Do 5pσ and 5gσ cross in NBe¹⁰⁺?

An electron in ℝ³ has H = −½Δ − 7/r_A − 4/r_B in atomic units, with A and B fixed R apart. In ξ = (r_A+r_B)/R and η = (r_B−r_A)/R, the level 5pσ has axial angular momentum m = 0, 3 nodes in ξ and one node in η, and 5gσ has m = 0, no node in ξ and 4 nodes in η (the names are those of the united atom). Are their energies E(R) ever equal?

Bounds are rounded outwards (lower ones down, upper ones up). The column "apart by at least" and the percentage come from the printed bounds.

5pσ starts from charge 11's 5p as −121/50 − 3.614R². 4sσ and 5pσ never cross, so at large R they end at −49/32 (n = 4 on A) and −49/50 (n = 5 on A), 5pσ with parabolic numbers n₁ = 3, n₂ = 1. There it is about −49/50 − 4/R + 60/(7R²).
5gσ starts from charge 11's 5g as −121/50 − 0.07822R². 1sσ, 2pσ, 3dσ, 4fσ and 5gσ never cross, so at large R they end at −49/2 (n = 1 on A), −8 (n = 1 on B), −49/8 (n = 2 on A), −49/18 (n = 3 on A) and −2 (n = 2 on B), 5gσ with parabolic numbers n₁ = 0, n₂ = 1. There it is about −2 − 7/R − 21/(4R²).
These series put 5pσ lower at small R and 5gσ lower at large R.

With E = −2p²/R², 2r_Ar_B(H−E) is the sum of X = −∂(ξ²−1)∂ + p²(ξ²−1) − 11Rξ on ξ > 1 and Y = −∂(1−η²)∂ + p²(1−η²) − 3Rη on |η| < 1. 5pσ pairs X's fourth eigenvalue α with Y's second β, and 5gσ the lowest with the fifth. As α + β grows with p and vanishes at the level, a level is above a trial energy exactly when its α + β > 0 there. On Laguerre and Legendre series, X and Y are diagonal plus a sum of squares. Dropping the squares beyond a cut gives exact floors under α and β, and zeroing the coefficients beyond it gives ceilings.
At R = 0.5 and p = 0.56, 5pσ has α ≤ −2.43 and β ≤ 2.34, so α + β ≤ −0.09; 5gσ has α ≥ −19.6 and β ≥ 20.1, so α + β ≥ 0.5. So 5pσ < −2(0.56/0.5)² < 5gσ.
At R = 0.8 and p = 0.88, 5pσ has α ≥ −2.62 and β ≥ 2.78, so α + β ≥ 0.16; 5gσ has α ≤ −20.8 and β ≤ 20.5, so α + β ≤ −0.3. So 5gσ < −2(0.88/0.8)² < 5pσ.
Hence they cross between 0.5 and 0.8. At 0.8, cuts at N Laguerre and L Legendre terms give:
N | L | 5gσ | 5pσ | apart by at least | time
5 | 6 | [−2.51, −2.47] | [−3.01, −2.39] | overlap | 6 ms
6 | 6 | [−2.51, −2.47] | [−2.66, −2.39] | overlap | 6 ms
7 | 6 | [−2.503, −2.472] | [−2.396, −2.395] | 0.076 | 5 ms

Bisecting [0.5, 0.8], with cuts that enclose each level to 1/30 of their difference before rounding:
R | 5pσ | 5gσ | lower | N, L (each the larger of the two levels')
0.6 | [−2.490, −2.489] | [−2.450, −2.449] | 5pσ | 9, 7
0.7 | [−2.443, −2.442] | [−2.461, −2.459] | 5gσ | 8, 7
0.65 | [−2.467, −2.466] | [−2.455, −2.454] | 5pσ | 8, 7
0.68 | [−2.4522, −2.4521] | [−2.4577, −2.4576] | 5gσ | 8, 8
0.66 | [−2.4616, −2.4615] | [−2.4556, −2.4553] | 5pσ | 8, 7
0.67 | [−2.45684, −2.45683] | [−2.45649, −2.45648] | 5pσ | 8, 8
0.675 | [−2.4546, −2.4544] | [−2.4571, −2.4570] | 5gσ | 8, 8
0.672 | [−2.45590, −2.45589] | [−2.45671, −2.45670] | 5gσ | 8, 8
A crossing lies in [0.67, 0.672], a range of 0.30%. The product RE falls as R grows, by the virial theorem, so the energy there is between 0.672×(−2.4559)/0.67 ≥ −2.464 and 0.67×(−2.4568)/0.672 ≤ −2.449, using long cuts for 5pσ's floor at 0.672 and its ceiling at 0.67.

There, uncertified, 5pσ has kinetic energy 2.14, ⟨ξ⟩ = 3.65 and ⟨η⟩ = −0.25 in its eigenfunctions of X and Y, and 5gσ has 2.53, 5.99 and −0.03, so the slopes differ by 0.39/0.670 ≈ 0.58. Both have m = 0, yet the non-crossing rule fails, because α is a further conserved quantity: about −2.57 for 5pσ and −20.3 for 5gσ.

Since RE falls, on a stretch [x, y] the difference 5pσ − 5gσ is at least (y × 5pσ's floor at y − x × 5gσ's ceiling at x)/y:
on [1.3, 1.5], (1.3×2.57 − 1.5×2.11)/1.5 ≥ 0.117;
on [1.16, 1.3], (1.16×2.53 − 1.3×2.18)/1.3 ≥ 0.0775;
on [1.06, 1.16], (1.06×2.51 − 1.16×2.24)/1.16 ≥ 0.0536;
on [0.986, 1.06], (0.986×2.5 − 1.06×2.28)/1.06 ≥ 0.0454;
on [0.93, 0.986], (0.93×2.49 − 0.986×2.31)/0.986 ≥ 0.0385;
on [0.886, 0.93], (0.886×2.48 − 0.93×2.34)/0.93 ≥ 0.0226;
on [0.851, 0.886], (0.851×2.48 − 0.886×2.36)/0.886 ≥ 0.0220;
on [0.8, 0.823], (0.8×2.472 − 0.823×2.385)/0.823 ≥ 0.0179.
With one more such stretch, not shown, that excludes a crossing from 0.8 to 1.5.